Slowest relaxation of a stirred mixture of 3 species

N particles react by
2A ⇌ 2B, k = 1 forward, 9 back
A + B ⇌ A + C, k = 3 forward, 1 back
A + B ⇌ B + C, k = 1 forward, 1 back
A + B ⇌ 2C, k = 6 forward, 2 back
2B ⇌ B + C, k = 3 forward, 1 back
at rates k·nn′/N, or k·n(n − 1)/N for like reactants. Bound the master equation's least nonzero decay rate Δ, over all compositions, as N → ∞.

All bounds are rounded outwards (lower ones down, upper ones up). The percentage width comes from the printed bounds.

Write dp/dt = −Hp/N. Detailed balance holds at A:B:C = 3:1:3, so H is similar to a sum of positive terms hᵢⱼ, one for each pair of particles. Two particles: H = [[2,0,0,−18,0,0], [0,10,−1,0,−1,−4], [0,−3,1,0,0,0], [−2,0,0,24,−1,0], [0,−1,0,−6,2,0], [0,−6,0,0,0,4]] on AA,AB,AC,BB,BC,CC. So a pair term has norm at most 25.768.

Upper bounds. The fractions obey a′ = −2a² − 7ab + 18b² + bc + 2c², b′ = 2a² − 9ab + ac − 21b² + bc + 2c², c′ = 16ab − ac + 3b² − 2bc − 4c². Near an equilibrium, linear observables are eigenfunctions up to an error of order 1/√N, so each nonzero eigenvalue x of the linearized dynamics is at least Δ. Its matrix is minus the Jacobian. For example, by composition A:B:C,
3:1:3 has [[19,−18,−13], [−6,66,−16], [−13,−48,29]]/7, x(7x² − 114x + 382) = 0, so Δ ≤ (57 − 5√23)/7 ≤ 4.718.

Lower bounds. H² sums products of pair terms that coincide (≥ 0), share one particle (T) or are disjoint (R ≥ 0). If T + tR ≥ κH for n particles and some fixed t, averaging over the n-subsets of N particles gives T + tR(n − 3)/(N − 3) ≥ κH(N − 2)/(n − 2). For large N the left side is at most H², so Δ ≥ κ/(n − 2). For n = 3, κ is the least generalized eigenvalue away from the zero mode. On the class of connected states on which H acts:
AAA,AAB,AAC,ABB,ABC,ACC,BBB,BBC,BCC,CCC: H = [[6,0,0,−18,0,0,0,0,0,0], [0,22,−2,0,−1,−4,−54,0,0,0], [0,−6,4,0,0,0,0,−18,0,0], [−6,0,0,44,−2,0,0,−2,−4,0], [0,−2,0,−12,13,−2,0,0,−2,−12], [0,−12,0,0,−3,6,0,0,0,0], [0,−2,0,0,0,0,72,−2,0,0], [0,0,−2,−2,0,0,−18,28,−2,0], [0,0,0,−12,−1,0,0,−6,8,0], [0,0,0,0,−6,0,0,0,0,12]], T = [[24,0,0,−432,18,0,0,36,72,0], [0,358,−30,6,−11,−54,−3672,108,2,12], [0,−90,16,36,3,12,648,−108,0,0], [−144,2,4,1246,−73,4,18,−96,−144,24], [36,−22,2,−438,132,−12,108,24,18,−132], [0,−162,12,36,−18,42,648,0,0,0], [0,−136,8,2,2,8,3474,−148,4,0], [12,36,−12,−96,4,0,−1332,232,−16,0], [72,2,0,−432,9,0,108,−48,64,0], [0,12,0,72,−66,0,0,0,0,96]], κ = −8.089
That proves nothing.

Lower bounds on Δ as n grows. Knabe's version uses only the n-particle gap ε and the pair term's norm, and the other columns are κ/(n − 2):
n | largest matrix | gap ε of H ≥ | Knabe (ε − 25.768)/(n − 2) | t = 0 | t = 1 | t = 100 | seconds
3 | 10 | 2.204 | none | fails (≈ −8.1) | fails (≈ −8.1) | fails (≈ −8.1) | 0.01
4 | 15 | 5.124 | none | fails (≈ −4.6) | fails (≈ −2.8) | 4.26 | 0.02
5 | 21 | 9.204 | none | fails (≈ −2.8) | fails (≈ −0.099) | 4.54 | 0.02
7 | 36 | 19.77 | none | fails (≈ −0.84) | 1.78 | 4.648 | 0.03
10 | 66 | 38.04 | 1.534 | 0.525 | 2.85 | 4.681 | 0.04
15 | 136 | 62.01 | 2.78 | 1.49 | 3.57 | 4.697 | 0.08
25 | 351 | 109.3 | 3.63 | 1.79 | 4.07 | 4.706 | 0.7

So 4.706 ≤ Δ ≤ 4.718, a width of 0.25% of the upper bound. A worst state (uncertified) at n = 25, t = 100 has mean composition 43:14:43%, against 43:14:43% for the best equilibrium above.